Ground-state bootstrap of a loop of three Josephson junctions

Superconducting islands 1 and 2 and the ground, 0, are joined by the junctions 1–0 (area 0.5), 1–2 (area 0.5, flux phase π/2) and 2–0. A junction of the default area, 1, has capacitance C and Josephson energy 0.5, in units of e²/2C. A further capacitance C joins 1–2. H = 4nᵀc⁻¹n + V, where c is the capacitance matrix in units of C, nⱼ = −i ∂/∂φⱼ counts Cooper pairs, with no cut-off, and
  V = −0.25 cos φ₁ − 0.5 cos φ₂ + 0.25 sin(φ₁ − φ₂).
Bound the ground energy E₀ on both sides.

Bounds, including derived ones, are rounded outwards (lower ones down, upper ones up). Gaps and growth factors come from the printed numbers, and keep two significant digits.

Here c = [2, −1.5; −1.5, 2.5], so the charging energy is (40n₁² + 48n₁n₂ + 32n₂²)/11. For an angle θ, write i[H, θ] = 2κm with [θ, m] = i, and V′ = i[m, V]. The stationarity of m sin tθ is the recursion 2κt⟨m cos tθ m⟩ = ⟨V′ sin tθ⟩ − ½κt³⟨cos tθ⟩. For instance, at t = 1:
  θ = φ₁: κ = 40/11, m = n₁ + 0.6n₂, V′ = 0.25 sin φ₁ + 0.3 sin φ₂ + 0.1 cos(φ₁ − φ₂)
    ⟨m cos θ m⟩ = (55 − 800⟨cos φ₁⟩ + 22⟨sin φ₂⟩ − 55⟨cos 2φ₁⟩ − 66⟨cos(φ₁ + φ₂)⟩ + 66⟨cos(φ₁ − φ₂)⟩ + 22⟨sin(2φ₁ − φ₂)⟩)/3200
  θ = φ₁ − φ₂: κ = 24/11, m = (2n₁ − n₂)/3, V′ = (2 sin φ₁ − 2 sin φ₂ + 3 cos(φ₁ − φ₂))/12
    ⟨m cos θ m⟩ = (22⟨cos φ₁⟩ + 22⟨cos φ₂⟩ − 288⟨cos(φ₁ − φ₂)⟩ − 22⟨cos(2φ₁ − φ₂)⟩ − 22⟨cos(φ₁ − 2φ₂)⟩ + 33⟨sin(2φ₁ − 2φ₂)⟩)/1152
  θ = φ₂: κ = 32/11, m = 0.75n₁ + n₂, V′ = 0.1875 sin φ₁ + 0.5 sin φ₂ − 0.0625 cos(φ₁ − φ₂)
    ⟨m cos θ m⟩ = (88 − 11⟨sin φ₁⟩ − 512⟨cos φ₂⟩ − 33⟨cos(φ₁ + φ₂)⟩ + 33⟨cos(φ₁ − φ₂)⟩ − 88⟨cos 2φ₂⟩ + 11⟨sin(φ₁ − 2φ₂)⟩)/2048

For a real periodic F, H is the local energy ε = (H exp F)/exp F plus a positive form in the operators ∂ⱼ − ∂ⱼF. Take
  F = 0.06 cos φ₁ + 0.15 cos φ₂ − 0.1 sin(φ₁ − φ₂)
  ∂₁F = −0.06 sin φ₁ − 0.1 cos(φ₁ − φ₂)
  ∂₂F = −0.15 sin φ₂ + 0.1 cos(φ₁ − φ₂)
  ε = (−276 − 175 cos φ₁ + 60 sin φ₁ − 350 cos φ₂ − 48 sin φ₂ + 36 cos 2φ₁ + 108 cos(φ₁ + φ₂) − 108 cos(φ₁ − φ₂) + 175 sin(φ₁ − φ₂) + 180 cos 2φ₂ − 48 sin(2φ₁ − φ₂) − 60 sin(φ₁ − 2φ₂) − 60 cos(2φ₁ − 2φ₂))/5500
A sum of squares proves ε ≥ −0.166, so E₀ ≥ −0.166.

At level L, an operator O combines products of up to L of V's exponentials, and of up to L − 1 with one nⱼ. Every state has ⟨O†O⟩ ≥ 0, and the ground state is stationary and has ⟨O†[H, O]⟩ ≥ 0 too. The least and greatest ⟨H⟩ that they allow bound E₀, by exactly checked semidefinite duals. The gap is from the lower bound to the best trial energy, relative to the energy gained from V, −E₀ ≈ 0.0655.

L | operators | lower, from ⟨O†O⟩ alone | lower | upper | gap | seconds
1 | 9 | −0.1218 | −0.0726 | none | 0.11 | 0.07
2 | 33 | −0.06586 | −0.0654850 | 0.9928 | 2.4×10⁻⁵ | 1

Trial states give E₀ ≤ −0.0512 (a product state) and E₀ ≤ −0.0654834 (all |nⱼ| ≤ 15). The bootstrap's upper bound can't pass about 0.66, the ground energy with n shifted by (0.5, 0), whose commutators are the same. With constraints left out at level 2:

restriction | lower | distance from the best trial energy grows by
only multiples of one term's angle | −0.065500 | ×10
⟨O†[H, O]⟩ ≥ 0 only at level 1, stationarity kept | −0.06575 | ×170
no product of two exponentials | −0.06616 | ×420
no new operator uses φ₁ − φ₂ | −0.06625 | ×480
no new operator uses φ₂ | −0.0681 | ×1600

The constraints bound other means too. The last two columns are uncertified.

mean of | certified at level 2, with ⟨H⟩ ≤ the trial energy | an optimum of ⟨O†O⟩ ≥ 0 at level 1 | product state
cos φ₁ | [0.06997, 0.07014] | 0.13 | 0.069
sin(φ₁ − φ₂) | [−0.11393, −0.11370] | −0.20 | −0.0023
cos φ₂ | [0.16831, 0.16856] | 0.29 | 0.17
n₁² | [0.009000, 0.009029] | 0.016 | 0.0024
n₁n₂ | [−0.006599, −0.006571] | −0.012 | 0 within 10⁻⁴
cos(φ₁ − φ₂) | [0.02257, 0.02276] | 0.072 | 0.012
n₂² | [0.02082, 0.02088] | 0.034 | 0.014

With a flux phase of 0 on junction 1–2 instead, level 2 and a trial state put E₀ in [−0.07114, −0.07113], lower by at least 0.00564. With a flux phase of π on junction 1–2 instead, level 2 and a trial state put E₀ in [−0.05980, −0.05979], higher by at least 0.00568. Second-order perturbation theory gives −0.065885, which is provably too low.